Is there a gap in a four-state chain with the moves 02 ↔ 11 ↔ 20 and 13 ↔ 31?

Each site of an infinite chain has the states |0⟩, |1⟩, |2⟩, |3⟩, and H = Σhᵢ, where hᵢ acts on 2 consecutive sites as P₁ + P₂ + (1/2)P₃, with orthogonal projectors on
P₁: |02⟩ − |11⟩ − |20⟩
P₂: |13⟩ + 3|31⟩
P₃: |32⟩
Bound Δ, the infimum of the positive spectrum over all finite defects and domain walls between zero-energy states.

All bounds are rounded outwards (lower ones down, upper ones up). The percentage width comes from the printed bounds, as does the percentage after “at least”, which is rounded down.

The moves conserve the counts N(1) + 2N(2) and N(3). Up to period 3, the repeating patterns on which no term acts are 0, 2, 3, 01, 03, 12, 001, 003, 033 and 122.

Upper bounds. H maps a finite defect in such patterns only to other shapes and positions of it, and any positive level among these is at least Δ (z is the Bloch phase per step, tried at ±1). A search of hundreds of defects for low levels gave these examples:
- …000 13 000… and …000 31 000… form a closed class, which stays in place. On it 10H = [[1,3], [3,9]]. Here there is 1 zero mode, and the next level is 1.
- …333 1 333… only hops, in steps of 1. On it 10H = 10 + 3z + 3z⁻¹. At z = −1 this is 2/5.
- …000 2 000… and …000 11 000… form a closed class, which travels in steps of 1. On it 3H = [[2−z−z⁻¹,−1+z⁻¹], [−1+z,1]]. At z = 1 there is 1 zero mode, and the next level is 1/3.
- …0303 12 000… reaches more than 1000 shapes. Keeping 3, 10, 40, 200, 1000 of them, always adding the narrowest neighbour (widths up to 3, 4, 7, 23, 103), and minimizing ⟨H²⟩/⟨H⟩, which ignores zero modes, gives Δ ≤ 0.978, 0.145, 0.0763, 0.0759, 0.0759.

On 3 sites, h₁+h₂ splits the strings on which it acts into connected classes:
002 011 020 110 200 (and 2 more with this spectrum): [[1,−1,−1,0,0], [−1,1,1,0,0], [−1,1,2,−1,−1], [0,0,−1,1,1], [0,0,−1,1,1]]/3, eigenvalues 0 (×3), 2/3, 4/3
013 031 (and 2 more with this spectrum): [[1,3], [3,9]]/10, eigenvalues 0, 1
023 113 131 203 302 311 320: [[10,−10,0,−10,0,0,0], [−10,13,9,10,0,0,0], [0,9,30,0,0,9,0], [−10,10,0,10,0,0,0], [0,0,0,0,10,−10,−10], [0,0,9,0,−10,37,10], [0,0,0,0,−10,10,25]]/30, characteristic polynomial x²(1800x⁵ − 8100x⁴ + 13338x³ − 9795x² + 3031x − 265), eigenvalues 0 (×2), 0.139, 0.591, 0.891, 1.19, …
032 (and 5 more with this spectrum): 1/2
132 312: [[6,3], [3,9]]/10, characteristic polynomial 20x² − 30x + 9, eigenvalues (15 − 3√5)/20, (15 + 3√5)/20
133 313 331: [[1,3,0], [3,10,3], [0,3,9]]/10, eigenvalues 0, 7/10, 13/10

Lower bounds. Let εₘ be the least nonzero level of m consecutive terms with open ends. Terms more than 1 apart commute, so their products are ≥ 0, and ‖h‖ ≤ 1. Squaring the block and adding its translates, as Knabe did, then gives Δ ≥ (mεₘ − 1)/(m − 1), which no length below makes positive. More flexibly, a semidefinite program makes Σᵢⱼhᵢhⱼ/(m − |i − j|) − γΣhᵢ/m + Y⊗1 − 1⊗Y ≥ 0 on the block, where Y acts on the excited states of m − 1 terms, within each class of strings that they connect. Over all translates Y cancels and only distant products are missing, so H² ≥ γH and Δ ≥ γ.
m | largest matrix | εₘ ≥ | in the class of | unknowns in Y | γ | seconds
2 | 7 | 0.1390 | 023 | 3 | fails (≈ −0.18) | 0.02
3 | 16 | 0.0936 | 0230 | 39 | 0.0418 | 0.2
4 | 49 | 0.0849 | 02130 | 400 | 0.0675 | 0.8
5 | 118 | 0.0789 | 021300 | 3946 | 0.0702 | 18

What mattered at m = 4. Each version of that inequality is limited by a worst block state (uncertified), whose products at distance 0, 1, … add up to about the best γ, in units of its energy. With Y = 0 it has 48, 43, 8, 1% of its energy on successive terms (averaged over degenerate states), whereas Y forces equal shares.
version | % of its energy in the leading parts of h | products by distance | γ
Y = 0 | P₁: 50, P₃: 27, P₂: 23 | 0.865, −1.030, ≈0, ≈0 | none
no products beyond distance 1 | P₂: 40, P₁: 37, P₃: 23 | 0.886, −0.910 | none
full | P₁: 39, P₃: 34, P₂: 27 | 0.8316, −0.7872, 0.0229, 0.0003 | 0.0675

So 0.0702 ≤ Δ ≤ 0.0759, a width of 7.5% of the upper bound. The level ε₅ exceeds Δ by at least 3.9%.